Casimir bounds for Cu₈ as a triply bridged double cubane

All 8 sites are Cu²⁺ (s = 1/2). H = Σ J Sᵢ·Sⱼ over 15 bonds (model values, cm⁻¹):
J = 20 on 1–2, 1–3, 1–4, 2–3, 2–4, 2–7, 3–4, 3–6, 4–5, 5–6, 5–7, 5–8, 6–7, 6–8, 7–8
Bound E₀, the lowest of its 256 energies, by splitting H into solvable pieces.

Bounds are rounded outwards (lower ones down, upper ones up). Gaps, the slack and its shares come from the printed numbers.

If H is a sum of pieces, E₀ is at least the sum of their lowest eigenvalues. S(A) sums the spins on the sites A, so S(A)² = Σ s(s+1) + 2Σ Sᵢ·Sⱼ. Two such spins of sizes a and b, coupled to c (written a ⊗ b → c), have S(A)·S(B) = [c(c+1) − a(a+1) − b(b+1)]/2. Images are under the 12 symmetries generated by (2 3)(6 7), (3 4)(5 6) and (1 8)(2 5)(3 6)(4 7).

Minimizing each bond, E₀ ≥ −15×20×(1/2)×(1/2 + 1) = −225. That would need S₂·S(1,3,4,7) = −4×0.75 = −3, below its minimum −1.5.

A star is a site with some of its neighbours. A linear program shares the couplings among stars:
  10 S₂·S(1,3,4,7) ≥ −10×(1/2)×(2 + 1) = −15 [6 images]
  10 S₁·S(2,3,4) ≥ −10×(1/2)×(3/2 + 1) = −12.5; likewise S₈·S(5,6,7)
Pairs in several pieces get their full J: 2×10 = 20 on 1–2, 2–3, 2–7 (and pairs equivalent by symmetry). So E₀ ≥ −6×15 − 2×12.5 = −115. No weights do better: ⟨Sᵢ·Sⱼ⟩ = −5/12 on 1–2, 1–3, 1–4, 2–3, 2–4, 3–4, 5–6, 5–7, 5–8, 6–7, 6–8, 7–8; −0.25 on 2–7, 3–6, 4–5 obeys all such inequalities at this energy. But it makes S(1,2,3,4)² = 3 + 2×(−6×5/12) = −2, below its minimum 0.

Adding triangles and tetrahedra:
  5 S(1,2,3,4)² ≥ 0; likewise S(5,6,7,8)²
  5 S₂·S(1,3,7) ≥ −5×(1/2)×(3/2 + 1) = −6.25 [12 images]
Pairs in several pieces get their full J: 10 + 2×5 = 20 on 1–2, 2–3; 4×5 = 20 on 2–7 (and pairs equivalent by symmetry). Subtract the squares' s(s+1) terms, 40×0.75 = 30. So E₀ ≥ −12×6.25 − 30 = −105. Bicliques such as S(1,2)·S(3,4) gain nothing.

S(A)², S(B)² and S(A)·S(B) commute, so mixed pieces are solvable too, bonded or not:
  (80/51) S(1,2)·S(3,4,7) + (100/51) S(1,2)² is least at 1 ⊗ 3/2 → 1/2: (80/51)×(−5/2) + (100/51)×2 = 0 [6 images]
  (115/17) S₂·S(1,3,4,7) + (115/136) S(1,3,4,7)² is least at 1/2 ⊗ 2 → 3/2: (115/17)×(−3/2) + (115/136)×6 = −345/68 [6 images]
  −(55/17) S₁·S(5,6,7) + (55/102) S(5,6,7)² is least at 1/2 ⊗ 3/2 → 2: −(55/17)×(3/4) + (55/102)×(15/4) = −55/136 [2 images]
  −(115/68) S₂·S(5,6,8) + (115/408) S(5,6,8)² is least at 1/2 ⊗ 3/2 → 2: −(115/68)×(3/4) + (115/408)×(15/4) = −115/544 [6 images]
  (5/6) S(1,2,7)² ≥ (5/6)×(1/2)×(3/2) = 5/8; likewise S(1,3,6)², S(1,4,5)², S(2,7,8)², S(3,6,8)² and S(4,5,8)²
Pairs in several pieces get their full J: 115/17 + 200/51 + 2×115/68 + 5/3 + 2×80/51 + 2×115/204 = 20 on 1–2; 115/68 + 5/3 + 80/51 − 115/68 − 55/17 = 0 on 1–5; 2×115/17 + 115/68 + 2×80/51 + 55/51 + 115/204 = 20 on 2–3; 2×115/68 − 2×115/68 = 0 on 2–5; 2×115/17 + 2×5/3 + 2×80/51 = 20 on 2–7 (and pairs equivalent by symmetry). Subtract the squares' s(s+1) terms, (4565/68)×(3/4) = 13695/272. So E₀ ≥ −6×345/68 − 2×55/136 − 6×115/544 + 6×5/8 − 13695/272 = −1345/17.

Any state's mean energy bounds E₀ from above. A collinear state with 2, 3, 5, 8 down frustrates 1–4, 2–3, 5–8, 6–7 and gives −11×5 + 4×5 = −35. In a coupled state Sᵢ acts as gᵢS(A) (projection theorem), with g = 1 at first. Joining A to B adds the energy K times the product S(A)·S(B), where K = Σ J gᵢgⱼ over the bonds between them:
  Align S(2,5) to 1: g = 1/2.
  Align S(4,7) to 1: g = 1/2.
  S₁ with S₃, 1/2 ⊗ 1/2 → 0: product (0 − 0.75 − 0.75)/2 = −0.75, K = 20, energy −15.
  S₆ with S₈, 1/2 ⊗ 1/2 → 0: product (0 − 0.75 − 0.75)/2 = −0.75, K = 20, energy −15.
  S(2,5) with S(4,7), 1 ⊗ 1 → 0: product (0 − 2 − 2)/2 = −2, K = 4×20×(1/2)×(1/2) = 20, energy −40.
So E₀ ≤ −2×15 − 40 = −70, with S = 0.

method | certified E₀ | relative gap to −75.733
15 bonds | ≥ −225.000 | 197%
+ 74 stars | ≥ −115.000 | 52%
+ 10 triangles and tetrahedra | ≥ −105.000 | 39%
+ 9 bicliques | ≥ −105.000 | 39%
26 pieces as above | ≥ −79.118 | 4.5%
SDP, ⟨O†O⟩ ≥ 0 for O linear in the spins (6 moments, <0.1 s) | ≥ −105.001 | 39%
SDP, O quadratic (34 moments, <0.1 s) | ≥ −76.680 | 1.3%
collinear | ≤ −35.000 | 54%
coupled | ≤ −70.000 | 7.6%
diagonalization (blocks ≤ 28, <0.1 s) | −75.734 to −75.733 | 0

Uncertified ⟨Sᵢ·Sⱼ⟩, averaged over images, in the ground state (coupled state in brackets): −0.229 (−0.250) on 1–2, −0.152 (−0.167) on 2–3, −0.501 (−0.333) on 2–7. The last split's slack, −75.733 + 79.118 = 3.385, divides among its pieces by how far their means in that state (from unrounded correlations) exceed their minima:
piece | mean | minimum | share with images
(80/51) S(1,2)·S(3,4,7) + (100/51) S(1,2)² | 0.24 | 0 | 43%
(5/6) S(1,2,7)² | 0.848 | 0.625 | 40%
(115/17) S₂·S(1,3,4,7) + (115/136) S(1,3,4,7)² | −5.004 | −345/68 | 12%
−(115/68) S₂·S(5,6,8) + (115/408) S(5,6,8)² | −0.188 | −115/544 | 4%
−(55/17) S₁·S(5,6,7) + (55/102) S(5,6,7)² | −0.380 | −55/136 | 1%

Diagonalization finds S = 0 for the ground state. It puts other total spins, led by 1, above −64.932, so at least 10.801 cm⁻¹ higher.